Two bosons and an impurity in a one-dimensional trap

Two identical bosons A of mass 1 and an atom B of mass 2 move on a continuous line, each in a harmonic trap with ħ = ω = 1. Pairs repel by gδ(x − x′), with g(AA) = 0 and g(AB) = 5. E is the lowest level of odd parity of the internal motion, without the centre of mass's ½.

Bounds are rounded outwards (lower ones down, upper ones up). Gaps come from the printed numbers.

In mass-scaled coordinates this is a plane oscillator, where a pair of reduced mass μ makes a δ line of strength γ = g√μ: 5√(2/3) = 4.0825 for AB. Each ordering fills a wedge of angle φ, with cos²φ = (1/2) × (2/3)/1² = 1/3 (54.736°) for AAB and cos²φ = (2/3) × (2/3)/2² = 1/9 (70.529°) for ABA. Free levels are 2, 4, 4, 6, 6, 6, 8, 8, …, and hard cores on all three pairs give 1 + 180°/54.736° in AAB, so 2 ≤ E ≤ 4.289.

In the free state with (1, 0) quanta along and across AA, √π V = 2 × 4.0825 × 1/3 ≈ 2.722, so first order estimates 2 + 2.722/√π = 3.536.

Weinstein weakens each line by letting it act on only n Hermite modes. With G their free resolvent, each negative eigenvalue of 1/γ + G(ε) is a level lifted above ε. Take ε = 2.46 and the mode x exp(−x²/2), which leaves 0.96 for the motion across. On one line G = Γ(−0.23)/2Γ(0.27) = −0.7802. Between lines whose directions differ by θ, √π G = Σⱼ C(2j, j) 4⁻ʲ cos²ʲ⁻¹θ (cos²θ − 2j sin²θ)/(2j + 2 − ε):
AB and the other AB, θ = 180° − 70.529°: −√(1/9) × [−1/0.46 − (5/6)/1.54 − (31/216)/3.54 − (235/11664)/5.54 − 0.00263/7.54 + …], so the whole series gives G = 0.5190.
On the normalized sum of the AB modes, 1/γ + G = 0.2449 − 0.7802 + 0.5190 ≈ −0.016. Of one free level under 2.46, none can stay, so E ≥ 2.46. At 2.51, 0.075 lifts zero of one, too few.

Rayleigh–Ritz with polynomials in each wedge's polar coordinates gives upper bounds. Gaps are relative to the shift from 2, about 0.473.
n | trial functions | lower | upper | gap | time
1 | 4 | 2.46 | 2.58 | 25% | 30 ms
2 | 12 | 2.4723 | 2.4759 | 0.76% | 30 ms
4 | 40 | 2.47309 | 2.47335 | 0.055% | 30 ms
8 | 84 | 2.473256 | 2.473303 | 0.0099% | 30 ms
16 | 180 | 2.4732908 | 2.4733003 | 0.0020% | 60 ms
32 | 288 | 2.4732982 | 2.4733002 | 0.00042% | 0.13 s
So 2.4732982 ≤ E ≤ 2.4733002.

The same methods enclose the other low levels of this symmetry.
level | free | bounds (lower at n = 8) | all cores hard
second | 4 | [4.43722, 4.43736] | 1 + 360°/70.529° ≈ 6.104 in ABA
third | 4 | [5.351012, 5.351013] | 3 + 180°/54.736° ≈ 6.289 in AAB
fourth | 6 | [6.009142, 6.009143] | 1 + 360°/54.736° ≈ 7.577 in AAB
fifth | 6 | [6.41062, 6.41090] | 3 + 360°/70.529° ≈ 8.104 in ABA
sixth | 6 | [7.290854, 7.290859] | 5 + 180°/54.736° ≈ 8.289 in AAB

Scaling all couplings:
g(AB) | lower at n = 16 | upper
0.5 | 2.1277853 | 2.1277855
2.5 | 2.3683930 | 2.3683960
10 | 2.547858 | 2.547880
50 | 2.622864 | 2.622924